The order of the levels of a Woods–Saxon model of the protons in ⁵⁶Ni

In the continuum in three dimensions, H = −21∇² + V(r), in MeV and fm, with V(r) = −51/(1 + e^(1.5(r − 4.9))). The spin–orbit term −0.7(ℓ·s)V′/r is added, and so is the field of a uniformly charged ball of radius 4.9, which is 39/r outside it. The parameters are round model values. A level's label starts with its number of radial nodes plus one. In what order do the bound levels come, as 28 spin-½ particles fill them, and how short a proof does each step have?

Bounds are rounded outwards (lower ones down, upper ones up), and each staircase's heights away from the curve that it bounds, sometimes with an extra margin. Gaps between levels come from the printed numbers.

At a fixed energy ε, the reduced radial function obeys w″ = Qw, with Q = ℓ(ℓ + 1)/r² + (U − ε)/21 and U the whole potential. By Sturm's theorem its zeros count the sector's levels below ε, and raising Q can only remove zeros. So a staircase above Q can prove that one level is below ε, and a staircase below Q that the next is above. The table lists consecutive levels from a validated integration, with the running number of states. It then gives the gap to the next level, between the middles of their intervals and relative to the lower one's binding energy, a separating ε, and the fewest steps found for the two staircases, with at most 60 each and round radii.

level | E between | states | gap | ε | steps
1s1/2 | −30.47 and −30.46 | 2 | 24% | −28 | 4 + 2
1p3/2 | −23.06 and −23.05 | 6 | 8.2% | −22.1 | 29 + 24
1p1/2 | −21.16 and −21.15 | 8 | 30% | −18 | 10 + 6
1d5/2 | −14.81 and −14.80 | 14 | 27% | −13 | 18 + 7
2s1/2 | −10.861 and −10.860 | 16 | 0.93% | – | none found
1d3/2 | −10.760 and −10.759 | 20 | 44% | −9 | 18 + 7
1f7/2 | −5.994 and −5.993 | 28 | 71% | −4 | 16 + 21
2p3/2 | −1.747 and −1.746 | 32 | – | – | –
In this model the 28 particles close the 1f7/2 shell, at least 4.24 below 2p3/2.

Two of these pairs of staircases are written out below. On a step of height ±k², let a be k times its length. Then y = w′/w becomes k(y + k tanh a)/(k + y tanh a) for +k², and k(y − k tan a)/(k + y tan a) for −k². w starts at zero, and the last step adds a zero if it's entered with y < −k. A wall is an infinitely high step, which starts w at zero or ends the count. Each row gives the radius where a step ends, its height (proved in interval arithmetic), a, the new y and the zeros so far. The proof itself uses unrounded a and y.

For 1d5/2 < −13, ℓ = 2 and ℓ·s = 1, and a staircase above Q must give at least one zero:
r | height | a | y | zeros
0.83 | wall | – | ∞ | 0
1.3 | 7.462 | 1.284 | 3.186 | 0
1.65 | 2.299 | 0.5307 | 1.941 | 0
1.95 | 0.949 | 0.2922 | 1.416 | 0
2.2 | 0.321 | 0.1416 | 1.107 | 0
2.45 | −0.017 | 0.03260 | 0.8634 | 0
2.7 | −0.253 | 0.1257 | 0.6572 | 0
2.95 | −0.421 | 0.1622 | 0.4727 | 0
3.2 | −0.538 | 0.1834 | 0.3007 | 0
3.9 | −0.613 | 0.5481 | −0.1436 | 0
4.2 | −0.527 | 0.2178 | −0.3181 | 0
4.4 | −0.431 | 0.1313 | −0.4325 | 0
4.6 | −0.31 | 0.1114 | −0.5419 | 0
4.8 | −0.171 | 0.08270 | −0.6463 | 0
5.1 | 0.059 | 0.07287 | −0.7796 | 0
5.5 | 0.358 | 0.2393 | −0.9208 | 0
6.1 | 0.69 | 0.4984 | −1.100 | 0
∞ | 0.921 | – | k ≈ 0.9597 | 1

For 2s1/2 > −13, ℓ = 0 and ℓ·s = 0, and a staircase below Q must give at most one zero:
r | height | a | y | zeros
3.7 | −1.25 | 4.137 | 0.7256 | 1
4.2 | −1.01 | 0.5025 | 0.1241 | 1
4.6 | −0.76 | 0.3487 | −0.1834 | 1
5 | −0.47 | 0.2742 | −0.4069 | 1
5.4 | −0.14 | 0.1497 | −0.5541 | 1
5.9 | 0.18 | 0.2121 | −0.6403 | 1
∞ | 0.49 | – | k ≈ 0.7000 | 1

For 1f7/2 < −4, ℓ = 3 and ℓ·s = 3/2, and a staircase above Q must give at least one zero:
r | height | a | y | zeros
1.25 | wall | – | ∞ | 0
1.8 | 5.996 | 1.347 | 2.804 | 0
2.2 | 2.012 | 0.5674 | 1.753 | 0
2.5 | 0.784 | 0.2656 | 1.310 | 0
2.75 | 0.227 | 0.1191 | 1.030 | 0
3 | −0.1 | 0.07906 | 0.7991 | 0
3.3 | −0.34 | 0.1749 | 0.5603 | 0
3.6 | −0.539 | 0.2202 | 0.3382 | 0
4.3 | −0.647 | 0.5631 | −0.1340 | 0
4.5 | −0.57 | 0.1510 | −0.2558 | 0
4.7 | −0.466 | 0.1365 | −0.3685 | 0
4.9 | −0.34 | 0.1166 | −0.4718 | 0
5.2 | −0.129 | 0.1077 | −0.5952 | 0
5.5 | 0.08 | 0.08485 | −0.6950 | 0
5.9 | 0.311 | 0.2231 | −0.7882 | 0
∞ | 0.594 | – | k ≈ 0.7707 | 1

For 2p3/2 > −4, ℓ = 1 and ℓ·s = 1/2, and a staircase below Q must give at most one zero:
r | height | a | y | zeros
0.5 | 6.32 | 1.257 | 2.957 | 0
0.75 | 1.88 | 0.3428 | 1.992 | 0
0.97 | 0.45 | 0.1476 | 1.457 | 0
1.2 | −0.29 | 0.1239 | 1.039 | 0
1.45 | −0.73 | 0.2136 | 0.6758 | 0
1.7 | −0.99 | 0.2487 | 0.3608 | 0
2 | −1.18 | 0.3259 | −0.005642 | 0
2.3 | −1.3 | 0.3421 | −0.4123 | 0
4 | −1.41 | 2.019 | 1.195 | 1
4.3 | −1.23 | 0.3327 | 0.5917 | 1
4.5 | −1.07 | 0.2069 | 0.3345 | 1
4.7 | −0.94 | 0.1939 | 0.1349 | 1
4.9 | −0.79 | 0.1778 | −0.02408 | 1
5.1 | −0.63 | 0.1587 | −0.1519 | 1
5.3 | −0.47 | 0.1371 | −0.2543 | 1
5.5 | −0.31 | 0.1114 | −0.3335 | 1
5.8 | −0.16 | 0.1200 | −0.4245 | 1
6.2 | 0.03 | 0.06928 | −0.4967 | 1
6.7 | 0.21 | 0.2291 | −0.5205 | 1
13 | 0.34 | 3.673 | 0.5700 | 1
∞ | 0.19 | – | k ≈ 0.4359 | 1